Bounds from concavity in the spinless t–V model on the stub chain at n = 1/2

Spinless fermions move on an infinite one-dimensional lattice with sites A, B and C in each cell. Each cell's bonds, with the far end's cell offset in brackets, are of two types:
  α (backbone): A–B, B–A(1)
  β (stubs): A–C
Coordination numbers are 3 for A, 2 for B, and 1 for C.

  H = Σ_bonds [−t T_ij + V q_i q_j],

with T_ij = c†_i c_j + h.c. and q_i = n_i − ½. Here t = 1 and V = 2. There are n = 1/2 fermions per site, or 3/2 per cell, and e is the ground-state energy per site. What do energy bounds at other values of V prove about w = ⟨∂H/∂V⟩ per site, in any ground state at V = 2?

Bounds on e and w are rounded outwards (lower ones down, upper ones up). Gaps come from the printed numbers.

Here w = (2/3)⟨q_i q_j on α bonds⟩ + (1/3)⟨q_i q_j on β bonds⟩, averaged over equivalent terms. The ground state at V = 2 is a trial state at any other V, so e(V) ≤ e(2) + (V − 2)w. A lower bound at a larger V therefore limits w from below, and one at a smaller V from above.

Lower bounds come from Anderson's argument. In a symmetry-averaged state equivalent terms have equal means, so one cell of H has the same mean as any cluster operator h with the same total coefficient for each type of term. That mean is at least the lowest level of h over all particle numbers. The coefficients are optimized on the sites A0 B0 A1 B1 C1 A2, and then on B0 A1 B1 C1 A2 B2 C2 A3 B3 C3 A4 B4 C4, there with T_ij and q_i q_j allowed on further pairs, in 3 s a point. Sites are named by position, so B1 is site B of cell 1. Upper bounds are from matrix-product states of bond dimension up to 56. The gap between the two is given relative to the energy that the upper bound gains over uncorrelated sites, filled at random. These have energy 0.

At V = 2, with sites numbered from 1 as listed, the coefficients on six sites round to
  h = −0.17(T_12 + T_46)/2 − 1.83(T_23 + T_34)/2 − T_35 − 0.13(q_1 q_2 + q_4 q_6)/2 + 4.13(q_2 q_3 + q_3 q_4)/2 + 2 q_3 q_5.
With 0, 1, 2, … fermions the lowest levels are about 1.50, −2.467, −2.460, −2.464, −2.460, −2.467, 1.50. The proved minimum gives e ≥ −2.4669/3 ≥ −0.823. A separate certificate, not shown, has less rounded coefficients, and its own minimum over all particle numbers gives −0.822.

At V = 4, the coefficients on six sites round to
  h = −0.33(T_12 + T_46)/2 − 1.67(T_23 + T_34)/2 − T_35 − 0.13(q_1 q_2 + q_4 q_6)/2 + 8.13(q_2 q_3 + q_3 q_4)/2 + 4 q_3 q_5.
The levels are about 3.00, −3.587, −3.579, −3.588, −3.579, −3.587, 3.00. The proved minimum gives e ≥ −3.5877/3 ≥ −1.196.

The table's other lower bounds, including all those on 13 sites, come from separate certificates that are not shown. Unless stated otherwise, what follows uses the better lower bound in each row.
V | lower bound, 6 sites | lower bound, 13 sites | upper bound | gap
0 | −0.578 | −0.560 | – | –
0.5 | −0.624 | −0.604 | – | –
1 | −0.680 | −0.659 | −0.648 | 1.7%
1.5 | −0.746 | −0.725 | – | –
2 | −0.822 | −0.800 | −0.749 | 6.8%
3 | −0.997 | −0.978 | – | –
4 | −1.196 | −1.181 | −0.999 | 18%
6 | −1.636 | −1.626 | – | –
8 | −2.102 | −2.096 | – | –

The chords from V = 2 are:
  to 0: w ≤ (−0.749 + 0.560)/2 ≤ −0.094
  to 0.5: w ≤ (−0.749 + 0.604)/1.5 ≤ −0.096
  to 1: w ≤ (−0.749 + 0.659) ≤ −0.090
  to 1.5: w ≤ (−0.749 + 0.725)/0.5 ≤ −0.048
  to 3: w ≥ (−0.978 + 0.749) ≥ −0.229
  to 4: w ≥ (−1.181 + 0.749)/2 ≥ −0.216
  to 6: w ≥ (−1.626 + 0.749)/4 ≥ −0.220
  to 8: w ≥ (−2.096 + 0.749)/6 ≥ −0.225
So −0.216 ≤ w ≤ −0.096, from V = 4 and 0.5. The trial state has −0.117 (uncertified). With six sites the range is −0.222 to −0.085. The short chord to 3 is not the best, and over so small a step the gap 0.051 amounts to 0.051 in w.

At V = 1 the best chords go to 2 and 0: w ≥ (−0.800 + 0.648) ≥ −0.152 and w ≤ (−0.648 + 0.560) ≤ −0.088, against −0.101 in the trial state.
At V = 4 the best chords go to 8 and 1: w ≥ (−2.096 + 0.999)/4 ≥ −0.275 and w ≤ (−0.999 + 0.659)/3 ≤ −0.113, against −0.140 in the trial state.
These two ranges overlap, so they do not prove that w changes at all. Concavity also fills in the table: e(2.5) is at least the average of −0.800 and −0.978, so at least −0.889, and at most −0.749 + 0.5 × (−0.096) ≤ −0.797.